A Delsarte–Yudin test of the 2-element subsets of 14 objects with all antipodes as a ground state of −ln r on S¹²

N = 182 classical particles lie on the unit sphere in ℝ¹³, and r is the chord between two. The energy E sums −ln r over all 16471 pairs, and E₀ is its minimum. The candidate is the vectors in ℝ¹⁴ with 2 entries 12 and 12 entries −2, normalized, in the hyperplane of zero sum, together with their negatives.

Bounds are rounded outwards (lower ones down, upper ones up). Unlike other decimals, differences from a bound (also as percentages) use its printed value, and shares of the slack are rounded so that they add up.

Each has squared length 336. Moving j of the positive entries, in C(2, j) C(12, j) ways, lowers the dot product by 196j, so the inner product of the unit vectors is 1 − (7/12)j. The negatives repeat each count with the opposite sign.

With t = x·y = 1 − r²/2, a pair has f(t) = −½ ln(2 − 2t). The zonal polynomials of S¹² are P₁ = t, P₂ = (13t² − 1)/12, P₃ = (5t³ − t)/4, P₄ = (85t⁴ − 30t² + 1)/56, P₅ = (323t⁵ − 170t³ + 15t)/168, … Decimals are calculated from unrounded values, and then rounded.
t | partners n | f | P₂ | P₃ | P₄ | P₅
−1 | 1 | −0.6931472 | 1 | −1 | 1 | −1
−5/12 | 24 | −0.5207269 | 181/1728 | 95/6912 | −4877/165888 | 70775/5971968
−1/6 | 66 | −0.4236489 | −23/432 | 31/864 | 43/10368 | −1949/186624
1/6 | 66 | −0.2554128 | −23/432 | −31/864 | 43/10368 | 1949/186624
5/12 | 24 | −0.07707534 | 181/1728 | −95/6912 | −4877/165888 | −0.011851
So E/N = ½ Σ n f = −29.92924. The candidate's structure factors S_k = 1 + Σ n P_k are S₁ = 0, S₂ = 0, S₃ = 0, S₄ = 1309/1152, S₅ = 0, so it's a 3-design. Any configuration's S_k are sums of squares, and for h = Σ c_k P_k,
2E/N = 182c₀ − h(1) + Σ n (f − h) + Σ_(k≥1) c_k S_k.
A bound needs h ≤ f and c₁, c₂, … ≥ 0.

In an ideal 4-design, the 181 partners would have Σt = −1, Σt² = 13, Σt³ = −1, Σt⁴ = 9/5. Radau quadrature puts them at −1 and the roots of 15t² − 1, that is at −1, −0.2582, 0.2582, with weights 1, 90, 90. Let h touch f nearby. The divided differences of f at −1, −1/4, −1/4, 1/4, 1/4 are
order 0: −0.6931472, −0.4581454, −0.4581454, −0.2027326, −0.2027326
order 1: 0.3133358, 0.4, 0.5108256, 0.6666667
order 2: 0.1155523, 0.2216512, 0.3116821
order 3: 0.08487913, 0.1800617
order 4: 0.07614603
Newton's products expand as
t + 1 = 1 + P₁
(t + 1)(t + 1/4) = 17/52 + (5/4) P₁ + (12/13) P₂
(t + 1)(t + 1/4)² = 37/208 + (61/80) P₁ + (18/13) P₂ + (4/5) P₃
(t + 1)(t + 1/4)²(t − 1/4) = 59/4160 + (11/64) P₁ + (441/884) P₂ + P₃ + (56/85) P₄
So h = −0.3258561 + 0.5355841 P₁ + 0.2621755 P₂ + 0.1440493 P₃ + 0.0501668 P₄. The slack f − h = (t + 1)(t + 1/4)²(t − 1/4)² f⁽⁵⁾(ξ)/120 is nonnegative, like every derivative of f. Hence E₀/N ≥ (182c₀ − h(1))/2 ≈ (182 × (−0.3258561) − 0.66612)/2, and
−29.9860 ≤ E₀/N ≤ −29.9292.

These bounds differ by 0.0568, which is 11% of the 0.528 saved over random positions. Of the slack, 6.8% comes from t = −5/12, 3.1% from t = −1/6, 5.7% from t = 1/6, 34.1% from t = 5/12 and 50.3% from S₄. The candidate is not a ground state: numerical descent reaches a verified E/N ≤ −29.9703, which is below the candidate's E/N by 0.0411, or 72% of the gap. So −29.9860 ≤ E₀/N ≤ −29.9703.

Lower degrees give −31.7 (degree 1, contacts at −0.006), −30.58 (degree 2, contacts at −1, 0.067) and −30.015 (degree 3, contacts at −0.305, 0.234).